13 repelling beads joined by 12 springs into a star with arms of 2, 2, 2, 2, 2 and 2 springs

Classical beads a to m move in three dimensions. Each of the springs ab, bc, cd, cf, ch, cj, cl, de, fg, hi, jk, lm has the energy r²/2, and each of the 78 pairs of beads adds 1/r, r being their distance. Springs can cross. Enclose the lowest energy E₀.

Bounds are rounded outwards (lower ones down, upper ones up), the best c down, and energies in other dimensions up. Unless stated otherwise, gaps come from the printed bounds.

For any w > 0, 1/r ≥ m(w) − wr²/2 with m = (3/2)w^(1/3), and equality at w = 1/r³. Giving each pair a weight w leaves Σ m(w) plus a quadratic form in the positions, with the matrix Ω = L − L(w), where L is the springs' graph Laplacian and L(w) that of the weights. So Ω ⪰ 0 proves E₀ ≥ Σ m(w).

Equal weights. The degrees are 1, 2, 6, 2, 1, 2, 1, 2, 1, 2, 1, 2, 1, and det(λ − L) = λ(λ² − 3λ + 1)⁵(λ² − 9λ + 13). Its lowest nonzero root, 0.382, must cover the eigenvalue 13w of L(w), so w = 0.02938 (rounded down) and E₀ ≥ 36.10.

Paths. There are 12, 21, 30, 15 pairs at graph distances D = 1, 2, 3, 4. Try w = c/D³. By Cauchy–Schwarz a pair's r² is at most D times the sum of r² along a shortest path, so it loads each spring there by c/D², shared equally among such paths. The loads, divided by c, are
bc cd cf ch cj cl: 1 + 6/4 + 10/9 + 5/16 = 3.9236
ab de fg hi jk lm: 1 + 1/4 + 5/9 + 5/16 = 2.1181
Loads up to 1 keep Ω ⪰ 0, so c ≈ 0.2549. The unrounded c gives m ≈ 0.9510, 0.4755, 0.3170, 0.2378 and E₀ ≥ 34.47. Testing Ω directly allows c = 0.3877, for 39.64.

Free weights. E is convex in the Gram matrix of the beads, so its minimum in 12 dimensions is easy to find, and its unrounded distances give the best w, here rounded down.
pairs | D | r | w | m | r in 3D
ab de fg hi jk lm | 1 | 1.253 | 0.507 | 1.19608 | 1.26
bc cd cf ch cj cl | 1 | 1.722 | 0.195 | 0.86983 | 1.73
ac ce cg ci ck cm | 2 | 2.975 | 0.0379 | 0.50385 | 2.99
bd bf bh bj bl df dh dj dl fh fj fl hj hl jl | 2 | 2.668 | 0.0526 | 0.56202 | 2.45–3.46
ad af ah aj al be bg bi bk bm dg di dk dm ef eh ej el fi fk fm gh gj gl hk hm ij il jm kl | 3 | 3.724 | 0.0193 | 0.40236 | 3.46–4.73
ae ag ai ak am eg ei ek em gi gk gm ik im km | 4 | 4.610 | 0.0102 | 0.32531 | 4.23–5.99
Ω has the diagonal 0.308, 0.939, 4.603, 0.939, 0.308, 0.939, 0.308, 0.939, 0.308, 0.939, 0.308, 0.939, 0.308, and exact elimination finds only the positive pivots 0.308, 0.148, 0.864, 0.716, 0.002, 0.669, 0.002, 0.595, 0.002, 0.448, 0.001, 0.008. So E₀ ≥ 40.79. Weights of 14 digits (<0.01 s) give 40.82, and with the best of 150 descents in 3D,
40.82 ≤ E₀ ≤ 41.31.

Relative to the upper bound, the gap is 13% with equal weights, 17% with paths, 4.0% with the best c and 1.2% with free weights. The relaxed optimum spans 5 dimensions (numerically), with Σx² = 14.2, 14.2, 14.2, 14.2, 14.2 along its principal axes. The trial has Σx² = 23.9, 23.9, 23.9. Of the gap, from unrounded values, under 0.1% is the quadratic form Ω, and the tangents lose over 99.9%, led by the rows of ad (42.1%), bd (36.6%) and ae (21.2%). The best energies found in 1D (59.60) and in 2D (42.76) obey the same bound.